Casimir bounds for spins 2 on a triply bridged pair of tetrahedra

All 8 sites have spin s = 2. H = Σ J Sᵢ·Sⱼ over 15 bonds:
J = 2 on 1–2, 1–3, 1–4, 2–3, 2–4, 3–4, 5–6, 5–7, 5–8, 6–7, 6–8, 7–8
J = 1 on 2–7, 3–6, 4–5
Bound E₀, the lowest of its 390,625 energies, by splitting H into solvable pieces.

Bounds are rounded outwards (lower ones down, upper ones up). Gaps, the slack and its shares come from the printed numbers.

If H is a sum of pieces, E₀ is at least the sum of their lowest eigenvalues. S(A) sums the spins on the sites A, so S(A)² = Σ s(s+1) + 2Σ Sᵢ·Sⱼ. Two such spins of sizes a and b, coupled to c (written a ⊗ b → c), have S(A)·S(B) = [c(c+1) − a(a+1) − b(b+1)]/2. Images are under the 12 symmetries generated by (3 4)(5 6), (2 3)(6 7) and (1 8)(2 5)(3 6)(4 7).

Minimizing each bond, E₀ ≥ −12×2×2×(2 + 1) − 3×2×(2 + 1) = −162. That would need S₂·S(1,3,4,7) = −4×6 = −24, below its minimum −18.

A star is a site with some of its neighbours. A linear program shares the couplings among stars:
  0.5 S₂·S(1,3,4,7) ≥ −0.5×2×(8 + 1) = −9 [6 images]
  S₁·S(2,3,4) ≥ −2×(6 + 1) = −14; likewise S₈·S(5,6,7)
  0.5 S₂·S(1,3,4) ≥ −0.5×2×(6 + 1) = −7; likewise S₃·S(1,2,4), S₄·S(1,2,3), S₅·S(6,7,8), S₆·S(5,7,8) and S₇·S(5,6,8)
Pairs in several pieces get their full J: 1 + 2×0.5 = 2 on 1–2; 4×0.5 = 2 on 2–3; 2×0.5 = 1 on 2–7 (and pairs equivalent by symmetry). So E₀ ≥ −6×9 − 2×14 − 6×7 = −124. No weights do better: ⟨Sᵢ·Sⱼ⟩ = −14/3 on 1–2, 1–3, 1–4, 2–3, 2–4, 3–4, 5–6, 5–7, 5–8, 6–7, 6–8, 7–8; −4 on 2–7, 3–6, 4–5 obeys all such inequalities at this energy. But it makes S(1,2,3,4)² = 24 + 2×(−6×14/3) = −32, below its minimum 0.

Adding triangles and tetrahedra:
  S(1,2,3,4)² ≥ 0; likewise S(5,6,7,8)²
  S₂·S₇ ≥ −2×(2 + 1) = −6; likewise S₃·S₆ and S₄·S₅
Subtract the squares' s(s+1) terms, 8×6 = 48. So E₀ ≥ −3×6 − 48 = −66. Bicliques such as S(1,2)·S(3,4) gain nothing.

S(A)², S(B)² and S(A)·S(B) commute, so mixed pieces are solvable too, bonded or not:
  (1/2) S₂·S(1,3,4,7) + (1/10) S(1,3,4,7)² is least at 2 ⊗ 5 → 3: (1/2)×(−12) + (1/10)×30 = −3 [6 images]
  (13/60) S(1,2)·S(3,4) + (2/15) S(1,2)² + (1/12) S(3,4)² is least at 4 ⊗ 4 → 0: (13/60)×(−20) + (2/15)×20 + (1/12)×20 = 0 [6 images]
  −(1/5) S₂·S(5,6,8) + (1/10) S(5,6,8)² is least at 2 ⊗ 2 → 4: −(1/5)×4 + (1/10)×6 = −1/5 [6 images]
Pairs in several pieces get their full J: 1/2 + 4/15 + 2×13/60 + 4×1/5 = 2 on 1–2; 1/5 − 1/5 = 0 on 1–5; 2×1/2 + 2×13/60 + 2×1/5 + 1/6 = 2 on 2–3; 2×1/5 − 2×1/5 = 0 on 2–5; 2×1/2 = 1 on 2–7 (and pairs equivalent by symmetry). Subtract the squares' s(s+1) terms, (34/5)×6 = 204/5. So E₀ ≥ −6×3 − 6×1/5 − 204/5 = −60.

Any state's mean energy bounds E₀ from above. A collinear state with 2, 3, 5, 8 down frustrates 1–4, 2–3, 5–8, 6–7 and gives −8×8 − 3×4 + 4×8 = −44. In a coupled state Sᵢ acts as gᵢS(A) (projection theorem), with g = 1 at first. Joining A to B adds the energy K times the product S(A)·S(B), where K = Σ J gᵢgⱼ over the bonds between them:
  Align S(2,3) to 4: g = 1/2, inner bonds 2×4 = 8.
  Align S(6,7) to 4: g = 1/2, inner bonds 2×4 = 8.
  S(6,7) with S₈, 4 ⊗ 2 → 2: product (6 − 20 − 6)/2 = −10, K = 2×2×(1/2) = 2, energy −20; g scales by (20 − 10)/6 = 5/3 and −2/3.
  S₁ with S(2,3), 2 ⊗ 4 → 2: product (6 − 6 − 20)/2 = −10, K = 2×2×(1/2) = 2, energy −20; g scales by (6 − 10)/6 = −2/3 and 5/3.
  S₄ with S(6,7,8), 2 ⊗ 2 → 4: product (20 − 6 − 6)/2 = 4, K = 0, energy 0; g scales by 1/2 and 1/2.
  S(1,2,3) with S₅, 2 ⊗ 2 → 4: product (20 − 6 − 6)/2 = 4, K = 0, energy 0; g scales by 1/2 and 1/2.
  S(1,2,3,5) with S(4,6,7,8), 4 ⊗ 4 → 0: product (0 − 20 − 20)/2 = −20, K = 2×2×(−1/3)×(1/2) + 4×2×(5/12)×(1/2) + 2×1×(5/12)×(5/12) + 1×(1/2)×(1/2) = 115/72, energy −575/18.
So E₀ ≤ 2×8 − 2×20 − 575/18 = −1007/18, with S = 0.

method | certified E₀ | relative gap to −57.913
15 bonds | ≥ −162.000 | 180%
+ 74 stars | ≥ −124.000 | 114%
+ 10 triangles and tetrahedra | ≥ −66.000 | 14%
+ 9 bicliques | ≥ −66.000 | 14%
18 pieces as above | ≥ −60.000 | 3.6%
SDP, ⟨O†O⟩ ≥ 0 for O linear in the spins (6 moments, <0.1 s) | ≥ −66.001 | 14%
SDP, O quadratic (59 moments, <0.1 s) | ≥ −58.839 | 1.6%
collinear | ≤ −44.000 | 24%
coupled | ≤ −55.944 | 3.4%
matrix-product state (80 multiplets kept, S = 0, 1 s) | ≤ −57.913 | 0

Uncertified ⟨Sᵢ·Sⱼ⟩, averaged over images, in the matrix-product state (coupled state in brackets): −1.95 (−2.22) on 1–2, −1.74 (−1.44) on 2–3, −4.55 (−3.98) on 2–7. The last split's slack, −57.913 + 60 = 2.087, divides among its pieces by how far their means in that state (from unrounded correlations) exceed their minima:
piece | mean | minimum | share with images
(13/60) S(1,2)·S(3,4) + (2/15) S(1,2)² + (1/12) S(3,4)² | 0.191 | 0 | 55%
0.5 S₂·S(1,3,4,7) + 0.1 S(1,3,4,7)² | −2.921 | −3 | 23%
−0.2 S₂·S(5,6,8) + 0.1 S(5,6,8)² | −0.123 | −0.2 | 22%